Spectral gap of a quantum graph with 14 vertices and 22 wires

The wires are AD, AK, BF, CD, EH, FH, HN, KM of length 1; AC, BC, BM, DE, DM, GI, GJ, GL of length 2; AB, EF, FG, IJ, IL, JK of length 3. The Hamiltonian is −d²/dx², with ψ continuous and outgoing slopes that add up to zero at each vertex, so λ₁ = 0. Bound the gap λ₂. How far does it rise when two vertices are merged?

Bounds are rounded outwards (lower ones down, upper ones up). Percentages and ratios come from the printed bounds.

Cutting HN disconnects the graph, so rearrangement compares it only with an interval of the same length 42 (Nicaise): λ₂ ≥ π²/1764 ≥ 0.00559.

From above, take ψ linear on each wire, with A = −6, B = −6, C = −7, D = −6, E = −6, F = −4, G = 9, H = −5, I = 12, J = 7, K = −4, L = 12, M = −5, N = −5.

wire | ℓ | ∫ψ′² | ∫ψ | ∫ψ²
AB | 3 | 0 | −18 | 108
AC | 2 | 1/2 | −13 | 254/3
AD | 1 | 0 | −6 | 36
AK | 1 | 4 | −5 | 76/3
BC | 2 | 1/2 | −13 | 254/3
BF | 1 | 4 | −5 | 76/3
BM | 2 | 1/2 | −11 | 182/3
CD | 1 | 1 | −13/2 | 127/3
DE | 2 | 0 | −12 | 72
DM | 2 | 1/2 | −11 | 182/3
EF | 3 | 4/3 | −15 | 76
EH | 1 | 1 | −11/2 | 91/3
FG | 3 | 169/3 | 15/2 | 61
FH | 1 | 1 | −9/2 | 61/3
GI | 2 | 9/2 | 21 | 222
GJ | 2 | 2 | 16 | 386/3
GL | 2 | 9/2 | 21 | 222
HN | 1 | 0 | −5 | 25
IJ | 3 | 25/3 | 57/2 | 277
IL | 3 | 0 | 36 | 432
JK | 3 | 121/3 | 9/2 | 37
KM | 1 | 1 | −9/2 | 61/3
all | 42 | 394/3 | −1/2 | 6454/3

With its mean removed, λ₂ ≤ (394/3)/(6454/3 − (−1/2)²/42) = 22064/361423 ≤ 0.06105.

On all such functions, ∫ψ′² − 0.057∫ψ² has the diagonal (2.700, 2.181, 1.905, 2.886, 1.719, 2.515, 1.662, 2.943, 1.015, 1.015, 2.238, 0.7383, 1.905, 0.981) and the off-diagonals −1.0095 for ℓ = 1, −0.519 for ℓ = 2 and −0.3618 for ℓ = 3. Of its pivots 2.70, 2.13, 1.64, 1.56, 1.55, 1.81, 1.59, 1.30, 0.840, 0.496, 1.12, −0.547, 0.411, 0.163, one is negative, so these functions' gap exceeds 0.057. The rest of a general ψ vanishes at the vertices, adds its energy without a cross term, and costs at least π²/9. By Cauchy–Schwarz, 1/λ₂ ≤ 1/0.057 + 9/π², so λ₂ ≥ 0.05418. Dividing the wires into equal elements, the same two arguments give:

length | nodes | lower | upper | width/upper | time
1 | 34 | 0.05824 | 0.05859 | 0.60% | 2 ms
1/2 | 76 | 0.058290 | 0.058377 | 0.15% | 6 ms
1/4 | 160 | 0.058301 | 0.058324 | 0.039% | 20 ms
1/8 | 328 | 0.0583044 | 0.0583099 | 0.0094% | 0.1 s

On a wire of length ℓ, a solution of energy k² is fixed by its end values, which allows an exact count. The number of levels below k² is Σ⌊kℓ/π⌋ plus the number of negative Gaussian pivots of the vertex matrix with diagonal Σ cot kℓ and off-diagonals −1/sin kℓ.

Here every kℓ is below π, so only the pivots count.

k | pivots, A to N | count
0.24146 | 11.2, 8.80, 6.78, 6.43, 6.38, 7.43, 6.55, 5.29, 3.43, 1.97, 4.44, −2.76, 1.24, 0.00080 | 1
0.24147 | 11.2, 8.80, 6.78, 6.43, 6.38, 7.43, 6.54, 5.29, 3.43, 1.97, 4.44, −2.76, 1.24, −0.00074 | 2

The count alone gives 0.0583029 ≤ λ₂ ≤ 0.0583078, and its lower bound is 10 times the first one. The elements' best lower bound is sharper, so in all 0.0583044 ≤ λ₂ ≤ 0.0583078.

Merging is one constraint, so the new gap lies between λ₂ and λ₃. The same count gives λ₃ ≤ 0.2059, and is repeated for seven of the 91 pairs, starting where the trial ψ differs most.

merged | trial ψ at its vertices | new λ₂ ≥ | new λ₂ ≤ | change of midpoint
C with I | −7, 12 | 0.16830 | 0.16831 | +189%
I with N | 12, −5 | 0.10258 | 0.10259 | +76%
G with H | 9, −5 | 0.11375 | 0.11376 | +95%
J with K | 7, −4 | 0.10392 | 0.10393 | +78%
C with N | −7, −5 | 0.058504 | 0.058505 | +0.34%
B with N | −6, −5 | 0.058322 | 0.058323 | +0.03%
K with M | −4, −5 | 0.059669 | 0.059670 | +2.3%

Among these, the largest rise is 189%, for C with I.